Checking a proposed bound for a multi-spin Ising model in a transverse field on a square with a triangular roof

Each site has a spin ½ with Pauli matrices X, Y, Z, and a string is a product of these. A bound on the lowest eigenvalue E₀ is claimed by adding the numbered lines. Is the proof sound, and is the claim true?
  (a) H = 3Z₁Z₂Z₃Z₄ + 4Z₁Z₂Z₅ − 5X₁ − 5X₂ − 4X₃ − 4X₄ − 5X₅
    (1) −5X₂ + 3Z₁Z₂Z₃Z₄ ≥ −√34, as these anticommute
    (2) −4X₃ ≥ −4
    (3) −4X₄ ≥ −4
    (4) −5X₁ − 5X₅ + 4Z₁Z₂Z₅ ≥ −√66, as these anticommute
    Claim: E₀ ≥ −8 − √34 − √66
  (b) H = −3Z₁Z₂Z₃Z₄ − 3Z₁Z₂Z₅ − 4X₁ − 4X₂ − 4X₃ − 4X₄ − 4X₅
    (1) −4X₂ ≥ −4
    (2) −4X₃ ≥ −4
    (3) −4X₄ − 3Z₁Z₂Z₃Z₄ ≥ −5, as these anticommute
    (4) −4X₅ − 3Z₁Z₂Z₅ ≥ −5, as these anticommute
    Claim: E₀ ≥ −18
  (c) H = −2Z₁Z₂Z₃Z₄ − Z₁Z₂Z₅ − 5X₁ − 5X₂ − 5X₃ − 5X₄ − X₅
    (1) −5X₂ − Z₁Z₂Z₅ ≥ −√26, as these anticommute
    (2) −5X₃ ≥ −5
    (3) −5X₁ − 5X₄ − 2Z₁Z₂Z₃Z₄ ≥ −3√6, as these anticommute
    (4) −X₅ ≥ −1
    Claim: E₀ ≥ −6 − 3√6 − √26
  (d) H = −4Z₁Z₂Z₃Z₄ − 4Z₁Z₂Z₅ − 4X₁ − X₂ − X₃ − 4X₄ − 3X₅
    (1) −4X₁ − 3X₅ − 4Z₁Z₂Z₅ ≥ −√41, as these anticommute
    (2) −X₂ ≥ −1
    (3) −X₃ ≥ −1
    (4) −4X₄ − 4Z₁Z₂Z₃Z₄ ≥ −4√2, as these anticommute
    Claim: E₀ ≥ −2 − 4√2 − √41

Proved bounds are rounded outwards (lower ones down, upper ones up). Percentages come from the rounded numbers as printed.

(a) Line by line:
(1) (−5X₂ + 3Z₁Z₂Z₃Z₄)² = 34, so the minimum is −√34.
(2) (−4X₃)² = 16, so the minimum is −4.
(3) (−4X₄)² = 16, so the minimum is −4.
(4) X₁ and X₅ commute, and leave the cross term 2(−5X₁)(−5X₅) = 50X₁X₅. The square is 66 + 50X₁X₅, so the minimum is −2√29, not −√66.
The left sides add up to H. With line (4) corrected, the argument proves only E₀ ≥ −√34 − 4 − 4 − 2√29 = −8 − 2√29 − √34 ≥ −24.6013, against the claimed −8 − √34 − √66 ≈ −21.9550.

For an upper bound, start from the state with X₁ = X₂ = X₃ = X₄ = X₅ = 1. With c = cos θ and s = sin θ, U = exp(iθG/2) has U†PU = cP + i·sPG if P anticommutes with G. Apply U in turn for
  G = Z₁Z₂Y₅, c₁ = 24/25, s₁ = −7/25
  G = Z₁Z₂Z₃Y₄, c₂ = 40/41, s₂ = −9/41
Only products of the fixed strings have nonzero means in the starting state, so ⟨Z₁Z₂Z₃Z₄⟩ = s₂ = −9/41, ⟨Z₁Z₂Z₅⟩ = s₁ = −7/25, ⟨X₁⟩ = ⟨X₂⟩ = c₁c₂ = 192/205, ⟨X₃⟩ = ⟨X₄⟩ = c₂ = 40/41, ⟨X₅⟩ = c₁ = 24/25. This gives ⟨H⟩ = 3·(−9/41) + 4·(−7/25) − 5·(192/205) − 5·(192/205) − 4·(40/41) − 4·(40/41) − 5·(24/25) ≤ −23.7492. That is below the claimed bound, so the claim is false.

Hence −24.6013 ≤ E₀ ≤ −23.7492, a gap of 3.6% of the trial energy's depth below the spectrum's mean (at 0). Numerically (uncertified) E₀ ≈ −23.7841, so the lower bound has 96% of the slack.

(b) Line by line:
(1) (−4X₂)² = 16, so the minimum is −4.
(2) (−4X₃)² = 16, so the minimum is −4.
(3) (−4X₄ − 3Z₁Z₂Z₃Z₄)² = 25, so the minimum is −5.
(4) (−4X₅ − 3Z₁Z₂Z₅)² = 25, so the minimum is −5.
The left sides add up to H − (−4X₁), not to H. With the missing term bounded by its size, the argument proves only E₀ ≥ −4 − 4 − 5 − 5 − 4 = −22, against the claimed −18.

For an upper bound, start from the state with X₁ = X₂ = X₃ = X₄ = X₅ = 1. Apply U in turn for
  G = Z₁Z₂Y₅, c₁ = 24/25, s₁ = 7/25
  G = Z₁Z₂Z₃Y₄, c₂ = 40/41, s₂ = 9/41
Then ⟨Z₁Z₂Z₃Z₄⟩ = s₂ = 9/41, ⟨Z₁Z₂Z₅⟩ = s₁ = 7/25, ⟨X₁⟩ = ⟨X₂⟩ = c₁c₂ = 192/205, ⟨X₃⟩ = ⟨X₄⟩ = c₂ = 40/41, ⟨X₅⟩ = c₁ = 24/25. This gives ⟨H⟩ = −3·(9/41) − 3·(7/25) − 4·(192/205) − 4·(192/205) − 4·(40/41) − 4·(40/41) − 4·(24/25) ≤ −20.6360. That is below the claimed bound, so the claim is false.

Hence −22 ≤ E₀ ≤ −20.6360, a gap of 6.6% of the trial energy's depth below the spectrum's mean (at 0). Numerically E₀ ≈ −20.6577, so the lower bound has 98% of the slack.

(c) Line by line:
(1) (−5X₂ − Z₁Z₂Z₅)² = 26, so the minimum is −√26.
(2) (−5X₃)² = 25, so the minimum is −5.
(3) X₁ and X₄ commute, and leave the cross term 2(−5X₁)(−5X₄) = 50X₁X₄. The square is 54 + 50X₁X₄, so the minimum is −2√26, not −3√6.
(4) (−X₅)² = 1, so the minimum is −1.
The left sides add up to H. With line (3) corrected, the argument proves only E₀ ≥ −√26 − 5 − 2√26 − 1 = −6 − 3√26 ≥ −21.2971, against the claimed −6 − 3√6 − √26 ≈ −18.4475.

For an upper bound, take the state with X₁ = X₂ = X₃ = X₄ = X₅ = 1. Only products of the fixed strings have nonzero means, so ⟨Z₁Z₂Z₃Z₄⟩ = ⟨Z₁Z₂Z₅⟩ = 0. This gives ⟨H⟩ = −5 − 5 − 5 − 5 − 1 = −21. That is below the claimed bound, so the claim is false.

Hence −21.2971 ≤ E₀ ≤ −21, a gap of 1.4% of the trial energy's depth below the spectrum's mean (at 0). Numerically E₀ ≈ −21.1457, so the lower bound has 51% of the slack.

(d) Line by line:
(1) X₁ and X₅ commute, and leave the cross term 2(−4X₁)(−3X₅) = 24X₁X₅. The square is 41 + 24X₁X₅, so the minimum is −√65, not −√41.
(2) (−X₂)² = 1, so the minimum is −1.
(3) (−X₃)² = 1, so the minimum is −1.
(4) (−4X₄ − 4Z₁Z₂Z₃Z₄)² = 32, so the minimum is −4√2.
The left sides add up to H. With line (1) corrected, the argument proves only E₀ ≥ −√65 − 1 − 1 − 4√2 = −2 − 4√2 − √65 ≥ −15.7192, against the claimed −2 − 4√2 − √41 ≈ −14.0600.

For an upper bound, start from the state with X₁ = X₂ = X₃ = X₄ = X₅ = 1. Apply U in turn for
  G = Z₁Z₂Y₅, c₁ = 15/17, s₁ = 8/17
  G = Z₁Z₂Z₃Y₄, c₂ = 12/13, s₂ = 5/13
Then ⟨Z₁Z₂Z₃Z₄⟩ = s₂ = 5/13, ⟨Z₁Z₂Z₅⟩ = s₁ = 8/17, ⟨X₁⟩ = ⟨X₂⟩ = c₁c₂ = 180/221, ⟨X₃⟩ = ⟨X₄⟩ = c₂ = 12/13, ⟨X₅⟩ = c₁ = 15/17. This gives ⟨H⟩ = −4·(5/13) − 4·(8/17) − 4·(180/221) − 180/221 − 12/13 − 4·(12/13) − 3·(15/17) = −3261/221 ≤ −14.7556. That is below the claimed bound, so the claim is false.

Hence −15.7192 ≤ E₀ ≤ −14.7556, a gap of 6.5% of the trial energy's depth below the spectrum's mean (at 0). Numerically E₀ ≈ −14.7980, so the lower bound has 96% of the slack.